Local energies of the XY chain in a transverse field

Each site n ∈ ℤ has a spin ½, with Pauli matrices Xₙ, Yₙ, Zₙ, and

H = Σₙ [−XₙXₙ₊₁ − 0.25 YₙYₙ₊₁ − 0.5 Zₙ].

Bound the ground-state energy per site, e, by Barta's inequality with Jastrow functions.

Bounds are rounded outwards (lower ones down, upper ones and ⟨H⟩ up), but a fraction's decimal after ≈ is rounded to the nearest. Gaps come from the printed bounds.

No off-diagonal element in the z basis is positive. The ground state is then nonnegative, so for any ψ > 0, e is an average of the local energy Hψ/ψ per site over configurations, and at least its minimum.

For ψ = 1 the local energy is −1.25 on the repeated pattern ↑, −0.25 on ↓, −11/12 on ↑↓↓ and −1 on ↑↑↓↓, and a search of all patterns finds nothing lower than −1.25.

For ψ = Πₙ u^((1/2) Zₙ) v^((1/2) ZₙZₙ₊₁), lowering Zₙ and lowering Zₙ₊₁ multiplies ψ by u⁻² v^(−Zₙ₋₁ − Zₙ₊₂); lowering Zₙ and raising Zₙ₊₁, by v^(−Zₙ₋₁ + Zₙ₊₂) (with the values before the move).

pattern | local energy | at u = 4/3, v = 11/12
↑ | −0.5 − 0.75u⁻²v⁻² | −1.0021
↓ | 0.5 − 0.75u²v⁻² | −1.0868
↑↓ | −1.25v² | −1.0503
↑↑↓ | −1 − 0.25u⁻²v² | −1.1182
↑↑↓↓ | −0.1875(u⁻²v² + u²v²) − 0.625v⁻² | −1.1125

Each piece of the local energy depends on at most four consecutive spins, so a configuration is a path through overlapping words, and the lowest is a cycle. The table shows a few, including the lowest from a search of them all, the pattern ↑↑↓, so e ≥ −1145/1024 ≈ −1.1182.

A matrix-product state of bond dimension 16 gives e ≤ −1.07184. Each row below optimizes one factor for every product of z components of its type. The factors printed above were simplified, so a row of the same type can do better. A gap is the distance to −1.07184 as a fraction of |e| ≈ 1.07184.

products | factors | e ≥ | gap | some lowest patterns | ⟨H⟩ in ψ | time
one site | 1 | −1.25 | 17% | ↑, ↑↓ | −0.99999 | 0.01 s
pairs, distance ≤ 1 | 2 | −1.117 | 4.2% | ↓, ↑↑↓, ↑↑↓↓ | −1.0707 | 0.02 s
pairs, distance ≤ 2 | 3 | −1.101 | 2.7% | ↓, ↑↑↓, ↑↑↑↓ | −1.07069 | 0.01 s
pairs, distance ≤ 3 | 4 | −1.092 | 1.9% | ↑↓, ↑↑↓, ↑↑↑↓ | −1.07118 | 0.01 s
pairs, distance ≤ 4 | 5 | −1.092 | 1.9% | ↑↓, ↑↑↓, ↑↑↑↓ | −1.07119 | 0.02 s
pairs, distance ≤ 5 | 6 | −1.092 | 1.9% | ↑↓, ↑↑↓, ↑↑↑↓ | −1.07119 | 0.03 s
pairs, distance ≤ 6 | 7 | −1.092 | 1.9% | ↑↓, ↑↑↓, ↑↑↑↓ | not computed | 0.1 s
degree ≤ 4, distance ≤ 4 | 15 | −1.0743 | 0.23% | ↑, ↑↑↓↑↓, ↑↑↓↓↓ | −1.07180 | 0.07 s
degree ≤ 4, distance ≤ 5 | 26 | −1.0737 | 0.17% | ↑, ↑↑↓, ↑↓↓ | −1.07183 | 0.4 s

So local energies and that state give −1.0737 ≤ e ≤ −1.07184. The lower bound comes from the optimized factors of the row “degree ≤ 4, distance ≤ 5”, by a separate certificate that is not printed. For comparison, locally translation-invariant density matrices on seven spins give e ≥ −1.07213 (0.4 s), a gap of 0.00029, which is 6.4 times narrower than the 0.00186 of local energies. Altogether, with those density matrices, −1.07213 ≤ e ≤ −1.07184.